Making a bootstrap see the offset charge of a Cooper-pair box with Josephson energy −4 cos φ

An island has H = 4(n − g)² + V in units of e²/2C, with V = −4 cos φ and offset charge g = 0.1. The phase has period 2π, and n = −i d/dφ counts Cooper pairs, with no cut-off. Bound the ground energy E₀.

Bounds, including those on ε and the shift, are rounded outwards (lower ones down, upper ones up). Gaps and percentages come from the printed numbers.

The charging energy is 4n² − 0.8n + 0.04. With u = exp(iφ), n − g has the same commutators as n, so squares alone can't prove more than the ground energy at g = 0. But charges are integers, which makes P = n(n − 1) nonnegative.

The bound that ignores the offset is min ε, where ε is the local energy of any exp F at g = 0. Take
  F = 0.6 cos φ
  ∂F = −0.6 sin φ
  ε = −0.72 − 1.6 cos φ + 0.72 cos 2φ
A sum of squares proves ε ≥ −1.89, so E₀ ≥ −1.89. With more harmonics,
  F = 0.73 cos φ − 0.03 cos 2φ
  ε = −1.073 − 0.9048 cos φ + 0.5858 cos 2φ − 0.1752 cos 3φ + 0.0072 cos 4φ
Now ε ≥ −1.69, so E₀ ≥ −1.69. On the charge states −1, 0, 1, 2,
  H = [4.84, −2, 0, 0; −2, 0.04, −2, 0; 0, −2, 3.24, −2; 0, 0, −2, 14.44],
and the vector (0.32, 1, 0.45, 0.06) gives E₀ ≤ −1.485.

Level L imposes ⟨O†O⟩ ≥ 0 on products of up to L of V's exponentials, or up to L − 1 and one charge, and ⟨O†PO⟩ ≥ 0 on products of up to L − 1. The duals are checked exactly. The gap is the distance to the best upper bound, relative to the shift E₀(g) − E₀(0) ≈ 0.0109.

L | free moments | lower bound without P | with P | gap | seconds
1 | 5 | −1.869 | −1.869 | 34 | 0.01
2 | 11 | −1.553 | −1.551 | 4.4 | 0.02
3 | 17 | −1.5196 | −1.5105 | 0.69 | 0.02
4 | 23 | −1.51462 | −1.50390 | 0.081 | 0.04
5 | 29 | −1.514023 | −1.503106 | 0.0080 | 0.06
6 | 35 | −1.5139631 | −1.5030267 | 7.4×10⁻⁴ | 0.08
7 | 41 | −1.51395745 | −1.50301938 | 6.6×10⁻⁵ | 0.1
8 | 47 | −1.513956934 | −1.503018724 | 5.7×10⁻⁶ | 0.2

A trial state with |n| ≤ 30 gives E₀ ≤ −1.503018662. At g = 0, the last bound without P and a similar trial state put E₀(0) in [−1.513956934, −1.513956885], so the shift lies in [0.010938161, 0.010938272]. At level 2 the heaviest term with P is about 0.25 O†PO, with O ≈ 1 − 0.1u − 0.3u⁻¹, rounded to tenths and without any smaller terms.

kept at level 5 (selected cases) | lower bound | part of the full gain
no P | −1.51403 | 0%
only ⟨P⟩ ≥ 0 | −1.51403 | 0%
⟨O†PO⟩ with up to one exponential | −1.51215 | 17.2%
⟨O†PO⟩ with up to two exponentials | −1.50452 | 87.1%
⟨O†PO⟩ with up to three exponentials | −1.50326 | 98.6%
everything | −1.50311 | 100%

The last optimum without P has ⟨n⟩ = g and ⟨n(n − 1)⟩ = 0.14, so ⟨P⟩ ≥ 0 by itself doesn't exclude it.

As the offset varies:

g | E₀, from level 5 and a trial state
0.2 | [−1.473654, −1.473617]
0.3 | [−1.4356196, −1.4356142]
0.4 | [−1.4033769, −1.4033760]
0.5 | [−1.3906768, −1.3906765]